A quantum Hall bilayer at total filling 2/3 of graphene's N = 2 Landau level, with softened Coulomb repulsion

Spin-polarized electrons, half in each of two infinite planes, are confined to graphene's N = 2 Landau level, at total filling ν = 2/3, with no tunnelling. Lengths are in magnetic lengths ℓ, and energies in e²/ℓ. The Coulomb law is softened over a length 0.8. The pair potential is v(r) = 1/√(r² + 0.64), with transform v̂(k) = 2π exp(−0.8k)/k. The level's form factor is F = 1 − (3/4)x + (1/16)x², with x = k². Between the layers it is v_o = v(√(r² + d²)), for separations d = 0.3, 0.8 and 2. We bound ε, the least interaction energy per particle less the uniform mean field, in this projected model.

Bounds are rounded outwards: lower ones and their terms down, and upper ones (the trial states' energies) up. Gaps and percentages come from the printed numbers.

A particle has on average aₘ ≥ 0 partners of relative angular momentum m in its own layer, and bₘ ≥ 0 in the other. The guiding centres Rⱼ have three nonnegative structure factors s = ⟨|Σⱼσⱼ exp(ik·Rⱼ)|²⟩/N, averaged over angles. In s₊, σ = 1 and the mean density's peak is removed; in s₋, σ = ±1 by layer; and in sₓ, σ flips the layer. With [f] = ∫s f exp(−x/2) dx, x = k² and Laguerre's Lₘ(x),

aₘ = 2/3 − 2(−1)ᵐ + ([Lₘ]₊ + [Lₘ]₋)/2, bₘ = 2/3 + ([Lₘ]₊ − [Lₘ]₋)/2, [Lₘ]ₓ = (−1)ᵐ(2 − bₘ).

The last relation holds because swapping a pair's labels is, by the statistics, swapping its positions. Likewise aₘ = 0 for even m. With U_± = F²(v̂ ± v̂_o)/(8π), ε = ε₀ + ([U₊]₊ + [U₋]₋)/2, where ε₀ = −½∫(U₊ + U₋) exp(−x/2) dx = −0.23427, rounded down. Since s ≥ 0, any W ≤ U has [W] ≤ [U], and any Y ≥ 0 has [Y] ≥ 0. A certificate is a W whose moment the constraints bound from below. Interval arithmetic proves each inequality for all x > 0.

d = 0.3.
W₊ = 0.0007315L₀ − 0.0000005L₁ + 0.0004835L₂ + 0.00038L₃ + 0.0001725L₄ − 0.0000005L₅ − 0.0000045L₆ + 0.000001L₇ = 0.001763 − 0.002774x + 0.002607x²/2 − 0.00101x³/6 + 0.0001375x⁴/24 + 0.0000065x⁵/120 + 0.0000025x⁶/720 − 0.000001x⁷/5040 ≤ U₊
W₋ = 0.0006305L₀ + 0.0000005L₁ + 0.0003665L₂ + 0.00038L₃ + 0.0001515L₄ + 0.0000005L₅ − 0.0000295L₆ + 0.000001L₇ = 0.001501 − 0.002312x + 0.001999x²/2 − 0.000436x³/6 − 0.0002535x⁴/24 + 0.0001555x⁵/120 − 0.0000225x⁶/720 − 0.000001x⁷/5040 ≤ U₋
Y = 0.000003L₀ − 0.000001L₁ + 0.000001L₂ + 0.000001L₄ − 0.000001L₅ − 0.000001L₇ = 0.000002 + 0.000007x − 0.000024x²/2 + 0.000041x³/6 − 0.000039x⁴/24 + 0.000022x⁵/120 − 0.000007x⁶/720 + 0.000001x⁷/5040 ≥ 0

x | 0.5 | 1 | 1.5 | 1.6 | 2 | 4 | 6.1 | 8.5
U₊ | 0.1617 | 0.0214 | 0.00004 | 0.0002 | 0.0069 | 0.0479 | 0.0411 | 0.0114
W₊ | 0.0007 | 0.0001 | −4×10⁻⁶ | 0.00001 | 0.0002 | 0.0023 | 0.0036 | 0.0020
U₋ | 0.0031 | 0.0006 | 1×10⁻⁶ | 8×10⁻⁶ | 0.0003 | 0.0026 | 0.0028 | 0.0009
W₋ | 0.0006 | 0.0001 | −7×10⁻⁶ | 7×10⁻⁶ | 0.0002 | 0.0021 | 0.0027 | −0.0006
Y | 3×10⁻⁶ | 2×10⁻⁶ | 2×10⁻⁶ | 2×10⁻⁶ | 2×10⁻⁶ | 0.00001 | 9×10⁻⁶ | 0.00001

So [W₊]₊ + [W₋]₋ − [Y]ₓ = 0.003464 − 0.003526ν + 0.000104b₀ + 0.000118b₂ + 0.00076a₃ + 0.000022b₄ + 0.000025b₆ + 0.000002a₇ + 0.000001b₇, and ε ≥ −0.23427 + 0.00055 = −0.23372.

d = 0.8.
W₊ = 0.0034085L₀ − 0.0000005L₁ + 0.0021405L₂ + 0.0019185L₃ + 0.000977L₄ + 0.0002215L₅ = 0.0086655 − 0.0150515x + 0.015973x²/2 − 0.0080415x³/6 + 0.0020845x⁴/24 − 0.0002215x⁵/120 ≤ U₊
W₋ = 0.0030805L₀ + 0.0000005L₁ + 0.0018655L₂ + 0.0019185L₃ + 0.000964L₄ + 0.0002215L₅ = 0.0080505 − 0.0144505x + 0.01562x²/2 − 0.0079895x³/6 + 0.0020715x⁴/24 − 0.0002215x⁵/120 ≤ U₋
Y = 0.000001L₀ − 0.000001L₁ + 0.000001L₂ = 0.000001 − 0.000001x + 0.000001x²/2 ≥ 0

x | 0.5 | 1 | 1.5 | 1.7 | 2.2 | 4 | 6.4 | 9.8
U₊ | 0.1476 | 0.0188 | 0.00003 | 0.0010 | 0.0100 | 0.0382 | 0.0288 | 0.0011
W₊ | 0.0030 | 0.0003 | −0.00004 | 0.0003 | 0.0019 | 0.0108 | 0.0140 | 0.0010
U₋ | 0.0172 | 0.0031 | 6×10⁻⁶ | 0.0002 | 0.0024 | 0.0122 | 0.0114 | 0.0005
W₋ | 0.0026 | 0.0002 | −0.0001 | 0.0002 | 0.0018 | 0.0102 | 0.0114 | −0.0075
Y | 6×10⁻⁷ | 5×10⁻⁷ | 6×10⁻⁷ | 7×10⁻⁷ | 1×10⁻⁶ | 5×10⁻⁶ | 0.00002 | 0.00004

So [W₊]₊ + [W₋]₋ − [Y]ₓ = 0.016306 − 0.017331ν + 0.000329b₀ + 0.000276b₂ + 0.003837a₃ + 0.000013b₄ + 0.000443a₅, and ε ≥ −0.23427 + 0.00237 = −0.23190.

d = 2.
W₊ = 0.005495L₀ − 0.000005L₁ + 0.003315L₂ + 0.003325L₃ + 0.001715L₄ + 0.000465L₅ = 0.01431 − 0.025785x + 0.02823x²/2 − 0.014835x³/6 + 0.00404x⁴/24 − 0.000465x⁵/120 ≤ U₊
W₋ = 0.005395L₀ + 0.000005L₁ + 0.003245L₂ + 0.003325L₃ + 0.001725L₄ + 0.000465L₅ = 0.01416 − 0.025695x + 0.02822x²/2 − 0.014875x³/6 + 0.00405x⁴/24 − 0.000465x⁵/120 ≤ U₋
Y = 0.00001L₀ − 0.00001L₁ + 0.00001L₂ + 0.00001L₄ − 0.00001L₅ = 0.00001 − 0.00003x²/2 + 0.00006x³/6 − 0.00004x⁴/24 + 0.00001x⁵/120 ≥ 0

x | 0.5 | 1.2 | 1.6 | 4 | 6.7 | 7 | 8 | 15.4
U₊ | 0.1140 | 0.0042 | 0.0001 | 0.0269 | 0.0187 | 0.0165 | 0.0094 | 0.0506
W₊ | 0.0046 | −0.0002 | 0.0001 | 0.0179 | 0.0184 | 0.0164 | 0.0080 | 0.0460
U₋ | 0.0508 | 0.0027 | 0.0001 | 0.0236 | 0.0176 | 0.0156 | 0.0090 | 0.0501
W₋ | 0.0045 | −0.0003 | 0.0001 | 0.0177 | 0.0175 | 0.0154 | 0.0065 | 0.0451
Y | 7×10⁻⁶ | 2×10⁻⁶ | 3×10⁻⁶ | 0.0001 | 0.0001 | 0.0001 | 0.0001 | 0.0114

So [W₊]₊ + [W₋]₋ − [Y]ₓ = 0.02652 − 0.02862ν + 0.00011b₀ + 0.00008b₂ + 0.00665a₃ + 0.00093a₅ + 0.00001b₅, and ε ≥ −0.23427 + 0.00372 = −0.23055.

Upper bounds come from Hartree–Fock states. In a coherent one every electron is in the layers' even superposition, and in a staggered one each layer has its own shifted copy of the pattern.

State | d = 0.3 | d = 0.8 | d = 2
coherent uniform occupation | −0.1545 | −0.1472 | −0.1296
coherent stripes | −0.2158 (period 5.6) | −0.2065 (period 5.7) | −0.1829 (period 5.7)
coherent triangular Wigner crystal | −0.2182 (of holes) | −0.2091 (of holes) | −0.1854 (of holes)
coherent triangular crystal of 2-particle bubbles | −0.2207 (of holes) | −0.2112 (of holes) | −0.1869 (of holes)
coherent triangular crystal of 3-particle bubbles | −0.2138 (of holes) | −0.2050 (of holes) | −0.1822 (of holes)
coherent triangular crystal of 4-particle bubbles | −0.2024 (of holes) | −0.1945 (of holes) | −0.1741 (of holes)
staggered stripes | −0.2138 (period 10.8) | −0.2036 (period 6.8) | −0.2019 (period 5.8)
staggered triangular Wigner crystal | −0.2078 | −0.2073 | −0.2065
staggered square Wigner crystal | −0.2079 | −0.2078 | −0.2074
staggered square crystal of 2-particle bubbles | −0.2126 | −0.2116 | −0.2097

Optimized lower bounds follow, first from the pair constraints up to a given m, and last with one group of them left out.

Constraints | d = 0.3 | d = 0.8 | d = 2 | Time
s ≥ 0 alone | −0.2343 | −0.2343 | −0.2343 | –
m ≤ 1 | −0.2343 | −0.2343 | −0.2343 | 0.06 s
m ≤ 3 | −0.2341 | −0.2335 | −0.2332 | 0.1 s
m ≤ 5 | −0.2338 | −0.2319 | −0.2305 | 0.2 s
m ≤ 7 | −0.2337 | −0.2319 | −0.2305 | 0.3 s
m ≤ 11 | −0.2336 | −0.2318 | −0.2304 | 0.4 s
m ≤ 15 | −0.2336 | −0.2318 | −0.2304 | 0.6 s
m ≤ 19 | −0.2336 | −0.2317 | −0.2303 | 0.7 s
m ≤ 19 without the statistics' zeros | −0.2336 | −0.2318 | −0.2304 | –
m ≤ 18 without aₘ ≥ 0 | −0.2343 | −0.2342 | −0.2342 | –
m ≤ 19 without bₘ ≥ 0 | −0.2338 | −0.2319 | −0.2304 | –
m ≤ 19 without sₓ ≥ 0 | −0.2336 | −0.2318 | −0.2303 | –

With gaps relative to the best trial energy:
At d = 0.3, −0.2336 ≤ ε ≤ −0.2207 (5.8%).
At d = 0.8, −0.2317 ≤ ε ≤ −0.2116 (9.5%).
At d = 2, −0.2303 ≤ ε ≤ −0.2097 (9.8%).

The first amplitudes at the relaxations' optima are uncertified, and 0 means under 0.0005.

m | 0 | 1 | 2 | 3 | 4 | 5 | 6 | 7
pseudopotential Vₘ in a layer | 0.418 | 0.353 | 0.321 | 0.288 | 0.257 | 0.231 | 0.210 | 0.194
d = 0.3, Vₘ across | 0.412 | 0.349 | 0.317 | 0.285 | 0.255 | 0.230 | 0.210 | 0.194
d = 0.3, aₘ | 0 | 0.79 | 0 | 0 | 0 | 1.52 | 0 | 1.30
d = 0.3, bₘ | 0.41 | 1.56 | 0 | 0.10 | 0.09 | 3.38 | 0 | 0
d = 0.8, Vₘ across | 0.380 | 0.330 | 0.299 | 0.271 | 0.245 | 0.223 | 0.205 | 0.190
d = 0.8, aₘ | 0 | 0.87 | 0 | 0 | 0 | 0 | 0 | 5.66
d = 0.8, bₘ | 0.22 | 1.62 | 0 | 0 | 2.43 | 0.97 | 0 | 0
d = 2, Vₘ across | 0.294 | 0.267 | 0.246 | 0.228 | 0.212 | 0.197 | 0.185 | 0.175
d = 2, aₘ | 0 | 0.85 | 0 | 0 | 0 | 0 | 0 | 5.66
d = 2, bₘ | 0.08 | 1.68 | 0 | 0.42 | 2.63 | 0.29 | 0 | 0